Order of two Bloch levels at L in a face-centred cubic lattice with space group Fd3̄m

A particle in the infinite continuum has H = −∇² + V, with

V = −C₁ + 0.8 C₂
C₁ = cos(2x + 2y) − cos(2x − 2y) + cyclic
C₂ = cos(3x + 3y + z) − cos(3x + 3y − z) + cos(3x − 3y + z) + cos(3x − 3y − z) + cyclic

Lengths are in units of a/2π and energies of (2πħ/a)²/2m, for a cube of side a. Reciprocal vectors G = (h, j, l) have integer entries that are all even or all odd, and |G|² = h² + j² + l².

At Bloch vector k = (1/2, 1/2, 1/2), sector A is even under (x, y, z) → (z, y, x) and (−x, −z, −y). Sector B is even under (z, y, x), and odd under (−x, −z, −y). Bound their lowest levels, E_A and E_B, and Δ = E_B − E_A. “+ cyclic” adds the two images, under x → y → z → x, of all the terms before it in its sum.

Bounds are rounded outwards (lower ones down, upper ones up), and each term in a sum's upper bound is rounded up. Percentages and bounds on Δ come from the printed numbers.

Term by term V ≥ −(1×6 + 0.8×12) = −15.6, and subdividing the cell proves V ≥ v = −4.81.

Sector A has symmetrized waves of kinetic energy 0.75, 2.75, 4.75, …, of which nine are needed.

function | kinetic energy t | mean square
f₁ = cos(x/2 + y/2 + z/2) | 0.75 | 1/2
f₂ = cos(3x/2 + 3y/2 − z/2) + cyclic | 4.75 | 3/2
f₃ = cos(5x/2 − 3y/2 + z/2) + cos(5x/2 + y/2 − 3z/2) + cyclic | 8.75 | 3
f₄ = cos(5x/2 + 5y/2 + z/2) + cyclic | 12.75 | 3/2
f₅ = cos(5x/2 + 5y/2 − 3z/2) + cyclic | 14.75 | 3/2
f₆ = cos(7x/2 − 5y/2 − z/2) + cos(7x/2 − y/2 − 5z/2) + cyclic | 18.75 | 3
f₇ = cos(7x/2 − 5y/2 + 3z/2) + cos(7x/2 + 3y/2 − 5z/2) + cyclic | 20.75 | 3
f₈ = cos(7x/2 + 7y/2 − z/2) + cyclic | 24.75 | 3/2
f₉ = cos(7x/2 + 7y/2 + 3z/2) + cyclic | 26.75 | 3/2

C₁f₁ = (1/2) f₂ − (1/2) f₃ + (1/2) f₄
C₂f₁ = (1/2) f₄ − (1/2) f₅ + (1/2) f₆ + (1/2) f₇ − (1/2) f₈ + (1/2) f₉
Vf₁ = −0.5 f₂ + 0.5 f₃ − 0.1 f₄ − 0.4 f₅ + 0.4 f₆ + 0.4 f₇ − 0.4 f₈ + 0.4 f₉

So f₁ has energy θ = 0.75, and squared couplings (after normalization) w₂ = 0.5²×3 = 0.75, w₃ = 0.5²×6 = 1.5, w₄ = 0.1²×3 = 0.03, w₅ = 0.4²×3 = 0.48, w₆ = 0.4²×6 = 0.96, w₇ = 0.4²×6 = 0.96, w₈ = 0.4²×3 = 0.48 and w₉ = 0.4²×3 = 0.48. W = V − v is nonnegative with mean 4.81 in f₁, so Cauchy–Schwarz gives W ≥ |Wf₁⟩⟨Wf₁|/⟨f₁, Wf₁⟩ (Aronszajn). This rank-one term lifts the lowest level of −∇² + v from −4.06 to at least E, for any E between that and the next level, −2.06, at which Σ w/(t + v − E) ≤ 4.81²/(E + 4.06) − 4.81. At E = −2.07 the left side is 0.75/2.01 + 1.5/6.01 + 0.03/10.01 + 0.48/12.01 + 0.96/16.01 + 0.96/18.01 + 0.48/22.01 + 0.48/24.01 ≤ 0.374 + 0.250 + 0.003 + 0.040 + 0.060 + 0.054 + 0.022 + 0.020 = 0.823 and the right is at least 6.816, so E_A ≥ −2.07. V averages 0.6 in f₂, so f₁ + u f₂ has energy (0.75 − 3 u + 16.05 u²)/(1 + 3 u²), and u = 0.11 gives E_A ≤ 0.60.

Sector B starts at t = 0.75, 2.75, 4.75, …, of which nine are needed.

function | t | mean square
g₁ = sin(x/2 + y/2 + z/2) | 0.75 | 1/2
g₂ = sin(3x/2 + 3y/2 − z/2) + cyclic | 4.75 | 3/2
g₃ = sin(5x/2 − 3y/2 + z/2) + sin(5x/2 + y/2 − 3z/2) + cyclic | 8.75 | 3
g₄ = sin(5x/2 + 5y/2 + z/2) + cyclic | 12.75 | 3/2
g₅ = sin(5x/2 + 5y/2 − 3z/2) + cyclic | 14.75 | 3/2
g₆ = sin(7x/2 − 5y/2 − z/2) + sin(7x/2 − y/2 − 5z/2) + cyclic | 18.75 | 3
g₇ = sin(7x/2 − 5y/2 + 3z/2) + sin(7x/2 + 3y/2 − 5z/2) + cyclic | 20.75 | 3
g₈ = sin(7x/2 + 7y/2 − z/2) + cyclic | 24.75 | 3/2
g₉ = sin(7x/2 + 7y/2 + 3z/2) + cyclic | 26.75 | 3/2

C₁g₁ = −(1/2) g₂ − (1/2) g₃ + (1/2) g₄
C₂g₁ = −(1/2) g₄ + (1/2) g₅ + (1/2) g₆ + (1/2) g₇ − (1/2) g₈ + (1/2) g₉
Vg₁ = 0.5 g₂ + 0.5 g₃ − 0.9 g₄ + 0.4 g₅ + 0.4 g₆ + 0.4 g₇ − 0.4 g₈ + 0.4 g₉

Here θ = 0.75, and w₂ = 0.5²×3 = 0.75, w₃ = 0.5²×6 = 1.5, w₄ = 0.9²×3 = 2.43, w₅ = 0.4²×3 = 0.48, w₆ = 0.4²×6 = 0.96, w₇ = 0.4²×6 = 0.96, w₈ = 0.4²×3 = 0.48 and w₉ = 0.4²×3 = 0.48. Now W has mean 4.81, and E = −2.07 lies between −4.06 and −2.06. The sum is 0.75/2.01 + 1.5/6.01 + 2.43/10.01 + 0.48/12.01 + 0.96/16.01 + 0.96/18.01 + 0.48/22.01 + 0.48/24.01 ≤ 0.374 + 0.250 + 0.243 + 0.040 + 0.060 + 0.054 + 0.022 + 0.020 = 1.063, against 4.81²/1.99 − 4.81 ≥ 6.816, so E_B ≥ −2.07. V averages 1 in g₄, so g₁ + u g₄ has energy (0.75 − 5.4 u + 41.25 u²)/(1 + 3 u²), and u = 0.068 gives E_B ≤ 0.57.

So far −2.67 ≤ Δ ≤ 2.64, which leaves the order open. Now let P project on a sector's n functions of least kinetic energy, listed above or not. Ritz's upper bound ignores the rest. Schur's lower bound keeps the couplings to them, but lowers V to −4.81 among them. Aronszajn's lowers W = V + 4.81 ≥ 0 to WP(PWP)⁻¹PW, and also bounds the second level, which Temple's inequality needs.

sector | n | Ritz (upper) | Schur | Aronszajn | Temple | (upper − best lower)/splitting | time
A | 1 | 0.75 | −2.07 | −2.07 | no bound | 4298% | 4 ms
A | 3 | 0.60 | −0.02 | 0.06 | −6.24 | 823% | 5 ms
A | 7 | 0.44 | 0.21 | 0.23 | −1.06 | 320% | 5 ms
A | 16 | 0.324 | 0.272 | 0.274 | −0.124 | 76% | 6 ms
A | 39 | 0.28285 | 0.28193 | 0.28194 | 0.26560 | 1.4% | 10 ms
A | 86 | 0.282051 | 0.282035 | 0.282035 | 0.281570 | 0.024% | 24 ms
A | 192 | 0.28203642 | 0.28203640 | 0.28203639 | 0.28203553 | 3.0×10⁻⁵% | 90 ms
B | 1 | 0.75 | −2.07 | −2.07 | no bound | 4298% | 4 ms
B | 3 | 0.62 | −0.19 | −0.05 | −7.10 | 1021% | 5 ms
B | 7 | 0.50 | 0.05 | 0.09 | −1.41 | 625% | 5 ms
B | 16 | 0.250 | 0.208 | 0.209 | −0.091 | 62% | 7 ms
B | 39 | 0.2178 | 0.2162 | 0.2162 | 0.1930 | 2.4% | 10 ms
B | 86 | 0.216439 | 0.216424 | 0.216424 | 0.216015 | 0.023% | 24 ms
B | 192 | 0.21642552 | 0.21642549 | 0.21642548 | 0.21642473 | 4.6×10⁻⁵% | 0.1 s

Hence −0.06561093 ≤ Δ ≤ −0.06561088, and B is lower. Among all the levels at this k (uncertified), E_A is band 2 and E_B is band 1.

First-order perturbation theory gives Δ = 0, missing the splitting. Second order gives 0.75 − 0.75/4 − 1.5/8 − 0.03/12 − 0.48/14 − 0.96/18 − 0.96/20 − 0.48/24 − 0.48/26 ≈ 0.1984 for A, which is provably too low, by about 127% of |Δ|. For B it gives 0.75 − 0.75/4 − 1.5/8 − 2.43/12 − 0.48/14 − 0.96/18 − 0.96/20 − 0.48/24 − 0.48/26 ≈ −0.0016, which is provably too low, by about 332% of |Δ|.

Against E_A ≈ 0.2820, at n = 7 the Ritz value, 0.4389, is 0.1569 too high and the Schur bound, 0.2198, is 0.0622 too low. The omitted part of the state has mean kinetic energy 20 and mean potential 0.7 (uncertified), where the bound assumes −4.81. Giving every omitted function the least of their kinetic energies, 12.75, makes the Schur bound 0.0174, which multiplies its error by 4.3. Using the floor −15.6 instead makes the Schur bound −3.0646, which multiplies its error by 54.